A particle in a convex heptagon

The vertices are A(1, 0), B(7, 1), C(9, 2), D(7, 4), E(5, 5), F(0, 3) and G(0, 2). Bound the lowest eigenvalue λ of the continuum −∇² with hard walls.

Bounds are rounded outwards (lower ones down, upper ones up), and mean energies are rounded up. Gaps and errors come from the printed bounds.

Each side has a linear function d that vanishes on it, and a point's distance from it is d/|∇d|.

side | function | length | value at (4, 5/2) | length/distance
AB | d₁ = 6y + 1 − x | √37 | 12 | 37/12
BC | d₂ = 2y + 5 − x | √5 | 6 | 5/6
CD | d₃ = 11 − x − y | 2√2 | 9/2 | 8/9
DE | d₄ = 15 − x − 2y | √5 | 6 | 5/6
EF | d₅ = 2x + 15 − 5y | √29 | 21/2 | 58/21
FG | d₆ = x | 1 | 4 | 1/4
GA | d₇ = 2x + y − 2 | √5 | 17/2 | 10/17

The area is S = 28, the perimeter P = 22.005, and the last column adds up to Q = 9.2390. As 9d₁ + 7d₄ + 8d₅ = 234, the inradius is R ≤ 234/(9√37 + 7√5 + 8√29) ≤ 2.063. With j = 2.4048255… the first zero of J₀, the classical inequalities for convex regions give:

name | inequality | bound
Hersch | λ ≥ (π/2R)² | 0.5797
Makai | λ ≥ (πP/4S)² | 0.3809
Faber–Krahn | λ ≥ πj²/S | 0.6488
Pólya–Szegő | λ ≤ j²Q/2S | 0.9542
Pólya | λ ≤ (πP/2S)² | 1.524

Next, |∇ψ|² = (2/3)(∂yψ)² + (1/4)(∂xψ − ∂yψ)² + (1/12)(3∂xψ + ∂yψ)². The longest chords in these directions are (13/3)×(0, 1) (between E and (5, 2/3)), (24/7)×(1, −1) (between B and (25/7, 31/7)) and (5/2)×(3, 1) (between A and (17/2, 5/2)). On a chord t×v, the squared derivative along v costs at least π²/t², so λ ≥ π²(6/169 + 49/2304 + 1/75) ≥ 0.6918.

Barta's bound is the infimum of −∇²φ/φ for a positive φ. With φ = d₁^0.8 d₂^0.2 d₃^0.9 d₄^0.1 d₅^0.8 d₆^0.3 d₇^0.7 that ratio is

5.92/d₁² + 0.8/d₂² + 0.18/d₃² + 0.45/d₄² + 4.64/d₅² + 0.21/d₆² + 1.05/d₇² − 4.16/(d₁d₂) + 7.2/(d₁d₃) + 1.76/(d₁d₄) + 40.96/(d₁d₅) + 0.48/(d₁d₆) − 4.48/(d₁d₇) + 0.36/(d₂d₃) + 0.12/(d₂d₄) + 3.84/(d₂d₅) + 0.12/(d₂d₆) − 0.54/(d₃d₄) − 4.32/(d₃d₅) + 0.54/(d₃d₆) + 3.78/(d₃d₇) − 1.28/(d₄d₅) + 0.06/(d₄d₆) + 0.56/(d₄d₇) − 0.96/(d₅d₆) + 1.12/(d₅d₇) − 0.84/(d₆d₇).

Exact Bernstein coefficients on 26 triangles show it to be at least 0.587. At (5.4, 4.3), where d = (21.4, 8.2, 1.3, 1, 4.3, 5.4, 13.1), it is 0.5898. This bound is below Faber–Krahn's.

Crouzeix–Raviart elements prove λ₂ ≥ 1.43, so Temple's bound is mean − variance/(1.43 − mean). The trial states are d₁d₂d₃d₄d₅d₆d₇ times a polynomial. The mean energy and variance below belong to the polynomial that is best for Temple, and Rayleigh's upper bound has its own.

degree | terms | mean | variance | Temple | Rayleigh | gap/Rayleigh | time
0 | 1 | 0.8999 | 0.4082 | 0.1298 | 0.8999 | 86% | 5 ms
1 | 3 | 0.9683 | 0.23924 | 0.4501 | 0.8974 | 50% | 6 ms
2 | 6 | 0.9500 | 0.179 | 0.5770 | 0.8745 | 34% | 7 ms
4 | 15 | 0.9452 | 0.1433 | 0.6496 | 0.8592 | 24% | 10 ms
6 | 28 | 0.9388 | 0.1163 | 0.7020 | 0.8551 | 18% | 20 ms
8 | 45 | 0.9319 | 0.099123 | 0.7328 | 0.8537 | 14% | 30 ms

Lehmann–Goerisch with 1011 quintic finite-element functions gives 0.8522554 ≤ λ ≤ 0.8522569. Measured from the latter, Temple's error at degree 8 is about 83 times Rayleigh's. At B, with 162.9°, ψ grows as r^1.10, but these polynomials as r².